From D towards DQG, one inequality at a time: H₂CCHBHNH₂, (6e, 6o)

The model geometry is planar Cs, with these bond lengths in Å: C1–C2 1.33; B–C2 1.56; B–N 1.38; C1–H1 1.08; C1–H2 1.08; C2–H3 1.09; B–H4 1.17; N–H5 1.01; N–H6 1.01. Angles: B–C2–C1 125°, N–B–C2 119°, H3–C2–C1 117°, H1–C1–C2 123°, H2–C1–C2 121°, H4–B–C2 122°, H5–N–B 123°, H6–N–B 124°. Dihedrals: N–B–C2–C1 180°, B–C2–C1–H1 180°, H5–N–B–C2 0°. H is the Coulomb Hamiltonian of 6 electrons in the 6 natural orbitals of a ¹A′ CASSCF/cc-pVDZ solution, with 12 inner orbitals (11 a′, 1 a″) kept full. This finite model is defined by its integrals in double precision, and its lower bounds say nothing about the continuum.

Orbitals (Cs labels; main atomic weights):
1 (a′): σ(B–C2); C2 2p 38%, B 2p 21%, B 2s 17%
2 (a′): σ(B–N); N 2p 42%, B 2p 30%
3 (a″): π(B–N); N 2p 81%, B 2p 17%
4 (a″): π*(B–N); B 2p 54%, N 2p 17%, non-valence 26%
5 (a′): σ*(B–N); B 2s 38%, B 2p 23%, N 2p 15%
6 (a′): σ*(B–C2); B 2p 46%, C2 2p 20%

The determinant Φ with occupations |222000⟩ lies at −158.3994 hartree. E is H's lowest singlet eigenvalue, in millihartree (mEh) from there, and −E will be called the correlation energy. Starting from the D lower bound, how much does each short violated inequality of type Q or G buy?

Energy bounds are rounded outwards (lower ones down, upper ones up). The gaps and percentages that follow come from the printed numbers.

⟨H⟩ is linear in the one- and two-electron density matrices (the moments), so its minimum under conditions that every state obeys is a lower bound, here certified in interval arithmetic. The minimizing moments are called the optimum. With annihilators a, occupations n = a†a and their total N, ⟨B†B⟩ ≥ 0 for any linear combination B of monomials aa (D), a†a† (Q) or a†a (G). The moments are spin-invariant, and obey the sum rules ⟨X(N − 6)⟩ = ⟨XS_z⟩ = 0 for X = 1 or a†a.

Full CI (95 ¹A′ functions) gives a state Ψ with the leading weights |222000⟩ 0.973, |220200⟩ 0.0091, |211110⟩ 0.0066, |022002⟩ 0.0026, |202020⟩ 0.0025, |022011⟩ 0.0012 and occupations 1.989, 1.984, 1.973, 0.027, 0.016, 0.011. Ψ proves E ≤ −54.270 and is numerically exact, so a lower bound's gap to that is its own slack. D gives E ≥ −2548.0, a gap of 4595% of the correlation energy, and DQG gives E ≥ −56.165 (3.5%, in 0.09 s). Each step below finds a few monomials that expose a violation in the last optimum, imposes the condition on all their combinations (a small block of its matrix), and minimizes again. Progress is given as a share of the way from D to DQG. Moments are uncertified, and those of the D optimum include the occupations 2.901, 2.775, 0.000, 0.000, 0.265, 0.059.

Step 1. The optimum violates G on orbitals 1 [σ(B–C2)] and 2 [σ(B–N)]. For B = a†₁↑a₂↓, B†B = (1−n₁↑)n₂↓ = n₂↓ − n₁↑n₂↓ has the mean 0.005 in Ψ, but −1.595 in that optimum. Then E ≥ −1899.7, up by 648.3, and 26% of the way.

Step 2. The optimum violates G on orbitals 1 [σ(B–C2)] and 2 [σ(B–N)]. Take B₁ = a†₁↑a₂↓ and B₂ = a†₂↑a₁↓.
rounded mean of | Ψ | after step 1
B₁†B₁ = (1−n₁↑)n₂↓ = n₂↓ − n₁↑n₂↓ | 0.005 | 0.000
B₂†B₂ = n₁↓(1−n₂↑) = n₁↓ − n₁↓n₂↑ | 0.007 | −0.097
B₁†B₂ = a†₂↓a₁↑a†₂↑a₁↓ = −a†₂↑a†₂↓a₁↓a₁↑ | −0.001 | 1.312
The last column's −0.097 for B₂ is already impossible, and the cross term makes it worse. For B = B₁ − B₂, ⟨B†B⟩ = 0.000 − 0.097 − 2×1.312 = −2.721, against 0.014 in Ψ. Then E ≥ −1764.3, up by 135.4, and 31% of the way.

Step 3. The optimum violates G on orbitals 1 [σ(B–C2)] and 3 [π(B–N)]. For B = a†₁↑a₃↓, B†B = (1−n₁↑)n₃↓ = n₃↓ − n₁↑n₃↓ has the mean 0.005 in Ψ, but −1.674 in that optimum. Then E ≥ −1456.0, up by 308.3, and 44% of the way.

Step 4. The optimum violates G on orbitals 1 [σ(B–C2)], 2 [σ(B–N)], 3 [π(B–N)] and 4 [π*(B–N)]. Take B₁ = a†₃↓a₄↓ and B₂ = a†₁↑a₂↑.
rounded mean of | Ψ | after step 3
B₁†B₁ = (1−n₃↓)n₄↓ = n₄↓ − n₃↓n₄↓ | 0.013 | 0.156
B₂†B₂ = (1−n₁↑)n₂↑ = n₂↑ − n₁↑n₂↑ | 0.006 | −0.198
B₁†B₂ = a†₄↓a₃↓a†₁↑a₂↑ = a†₁↑a†₄↓a₃↓a₂↑ | 0.000 | −0.647
The last column's −0.198 for B₂ is already impossible, and the cross term makes it worse. For B = B₁ + B₂, ⟨B†B⟩ = 0.156 − 0.198 − 2×0.647 = −1.336, against 0.019 in Ψ. Then E ≥ −1288.3, up by 167.7, and 51% of the way.

Step 5. The optimum violates G on orbitals 2 [σ(B–N)] and 3 [π(B–N)]. Take B₁ = a†₃↓a₂↓ and B₂ = a†₂↑a₃↑.
rounded mean of | Ψ | after step 4
B₁†B₁ = n₂↓(1−n₃↓) = n₂↓ − n₂↓n₃↓ | 0.012 | 0.230
B₂†B₂ = (1−n₂↑)n₃↑ = n₃↑ − n₂↑n₃↑ | 0.007 | −0.036
B₁†B₂ = a†₂↓a₃↓a†₂↑a₃↑ = a†₂↑a†₂↓a₃↓a₃↑ | 0.002 | −0.897
The last column's −0.036 for B₂ is already impossible, and the cross term makes it worse. For B = B₁ + B₂, ⟨B†B⟩ = 0.230 − 0.036 − 2×0.897 = −1.600, against 0.023 in Ψ. Then E ≥ −1256.9, up by 31.4, and 52% of the way.

Step 6. The optimum violates G on orbitals 1 [σ(B–C2)] and 3 [π(B–N)]. Take B₁ = a†₃↓a₁↓ and B₂ = a†₁↑a₃↑.
rounded mean of | Ψ | after step 5
B₁†B₁ = n₁↓(1−n₃↓) = n₁↓ − n₁↓n₃↓ | 0.013 | 0.275
B₂†B₂ = (1−n₁↑)n₃↑ = n₃↑ − n₁↑n₃↑ | 0.006 | −0.001
B₁†B₂ = a†₁↓a₃↓a†₁↑a₃↑ = a†₁↑a†₁↓a₃↓a₃↑ | 0.001 | −0.758
The last column's −0.001 for B₂ is already impossible, and the cross term makes it worse. For B = B₁ + B₂, ⟨B†B⟩ = 0.275 − 0.001 − 2×0.758 = −1.242, against 0.021 in Ψ. Then E ≥ −1223.6, up by 33.3, and 53% of the way.

Step 7. The optimum violates G on orbitals 2 [σ(B–N)] and 3 [π(B–N)]. For B = a†₂↑a₃↓, B†B = (1−n₂↑)n₃↓ = n₃↓ − n₂↑n₃↓ has the mean 0.005 in Ψ, but −0.393 in that optimum. Then E ≥ −1220.3, up by 3.3, and 53% of the way.

Step 8. The optimum violates G on orbitals 1 [σ(B–C2)] and 2 [σ(B–N)]. Take B₁ = a†₁↑a₁↓ and B₂ = a†₁↑a₂↓.
rounded mean of | Ψ | after step 7
B₁†B₁ = (1−n₁↑)n₁↓ = n₁↓ − n₁↑n₁↓ | 0.001 | 0.324
B₂†B₂ = (1−n₁↑)n₂↓ = n₂↓ − n₁↑n₂↓ | 0.005 | 0.000
B₁†B₂ = (1 − n₁↑)a†₁↓a₂↓ | −0.001 | 0.554
In the last column B₂ has a mean square of about zero, which by Cauchy–Schwarz leaves no room for such a cross term. For B = B₁ − B₂, ⟨B†B⟩ = 0.324 + 0.000 − 2×0.554 = −0.784, against 0.008 in Ψ. Then E ≥ −1107.9, up by 112.4, and 58% of the way.

Step 9. The optimum violates G on orbitals 1 [σ(B–C2)], 2 [σ(B–N)] and 5 [σ*(B–N)]. Take B₁ = a†₁↑a₂↑ and B₂ = a†₂↓a₅↓.
rounded mean of | Ψ | after step 8
B₁†B₁ = (1−n₁↑)n₂↑ = n₂↑ − n₁↑n₂↑ | 0.006 | 0.110
B₂†B₂ = (1−n₂↓)n₅↓ = n₅↓ − n₂↓n₅↓ | 0.006 | 0.025
B₁†B₂ = a†₂↑a₁↑a†₂↓a₅↓ = a†₂↑a†₂↓a₅↓a₁↑ | 0.000 | −0.581
In the last column the cross term's size exceeds the Cauchy–Schwarz limit √(0.110×0.025) = 0.052. For B = B₁ + B₂, ⟨B†B⟩ = 0.110 + 0.025 − 2×0.581 = −1.027, against 0.012 in Ψ. Then E ≥ −1049.7, up by 58.2, and 60% of the way.

Step 10. The optimum violates Q on orbital 1 [σ(B–C2)]. For B = a†₁↑a†₁↓, B†B = (1−n₁↑)(1−n₁↓) = 1 − n₁↑ − n₁↓ + n₁↑n₁↓ has the mean 0.004 in Ψ, but −0.384 in that optimum. Then E ≥ −965.9, up by 83.8, and 63% of the way.

Some later steps, taken in the same way:
step | type | the block's lowest eigenvalue | E ≥ | of the way | gap over −E
15 | Q | −0.36 | −785.0 | 71% | 1346%
20 | G | −0.34 | −640.6 | 77% | 1080%
30 | G | −0.18 | −442.4 | 84% | 715%
40 | G | −0.072 | −294.0 | 90% | 442%

At step 10, withdrawing the block of step 1, 2, 3, 4, 5, 6, 7, 8, 9 or 10 would cost under 0.1, 84.3, 78.3, 22.0, 124.0, 19.5, 18.5, 157.7, 64.4 or 83.8 mEh. After step 40, the whole matrices still have an eigenvalue of −0.27 in Q and −0.72 in G.